Bazley's matrices for the lowest S state of two particles of masses 3/2 and 1 around a charge 3

In the continuum, with a fixed nucleus, in units of 1/3 bohr and 9 hartree,
H = p₁²/3 + p₂²/2 − 1/r₁ − 1/r₂ + 1/(3r₁₂).
Bound E, the bottom of the spectrum with L = 0 and even parity.

Final and intermediate bounds are rounded outwards (lower ones down, upper ones up), with their coefficients rounded in the safe direction. Gaps come from the printed bounds.

1. No repulsion. The lowest S levels Eₖ are −5/4 (1s1s), −7/8 (1s2s), −29/36 (1s3s) and −25/32 (1s4s), with the continuum at −3/4, so E ≥ −1.25. The radial functions, before normalizing, are
1s of particle 1: e^(−3r/2); 1s of particle 2: e^(−r); 2s of particle 2: (2 − r)e^(−r/2); 3s of particle 2: (27 − 18r + 2r²)e^(−r/3).

2. The matrix B of r₁₂. With x < y the two radii, r₁₂'s Legendre series contains (x²/(3y) + y)P₀. Call the radial integrals Dₖ. For example, particle 1's 1s cloud, spherically averaged, lies at a mean distance r + 4/(9r) − (4/(9r) + 1/3)e^(−3r) from a point at radius r.
B₁₁ = D₀ = 1.852
B₁₂ = D₀ ≈ −0.496624
B₂₂ = D₀ ≈ 6.10059
B₁₃ = D₀ ≈ −0.212197
B₂₃ = D₀ ≈ −1.82474
B₃₃ = D₀ ≈ 13.5463

3. Projecting the repulsion. On any span of these states, 1/(3r₁₂) ≥ B⁻¹/3 by Cauchy–Schwarz, while states outside it keep at least the next bare level. With 1s1s alone, B₁₁ = 1.852 gives E ≥ min(−5/4 + 1/(3·1.852), −7/8) = −5945/5556 ≥ −1.0701.
For more states, let M = 3B + diag(1/(Eₖ − e)). By Sylvester's law of inertia, the projected operator has as many levels below e as there are Eₖ < e, less the number of M's negative pivots. Each M below comes from the rounded B, and its pivots have the same signs with the exact B.
With 1s2s added, at e = −1.0670, above one bare level, M ≈ [0.09152, −1.489872; −1.489872, 23.51010] has pivots 0.092, −0.74. So E ≥ −1.0670.
With 1s3s added, at e = −1.0662, above one bare level, M ≈ [0.11530, −1.489872, −0.636591; −1.489872, 23.53190, −5.47422; −0.636591, −5.47422, 44.4755] has pivots 0.12, 4.28, −2.89. So E ≥ −1.0662.
Likewise, at e = −0.8174, above two bare levels, M ≈ [3.24440, −1.489872, −0.636591; −1.489872, 0.94066, −5.47422; −0.636591, −5.47422, 125.0667] has pivots 3.24, 0.26, −4.70, so the second S level is at least −0.8174.

4. A trial state. Couple the orbitals e^(−5r) (s) and e^(−3r) (s), which have ⟨p²⟩ = 25 and 9, and ⟨1/r⟩ = 5 and 3.
The first has the potential 1/r − (1/r + 5)e^(−10r), which over the second's radial density 108r²e^(−6r) gives F⁰ ≈ 3 − 0.421875 − 0.263672 = 2.314453.
Multiplying the exponents by t gives ⟨H⟩ ≤ 12.83334t² − 7.228515t, whose minimum at t ≈ 0.2816 proves E ≤ −1.0178.

Result: −1.0662 ≤ E ≤ −1.0178. Relative to the trial energy's rise above step 1, 0.2322, the gaps are 22.5% (one state), 21.2% (two states) and 20.8% (three states). A large basis gives −1.0245 (uncertified), 0.0417 above the lower bound and 0.0067 below the upper. Removing the outer particle within this sector takes between 2.41 and 2.85 hartrees.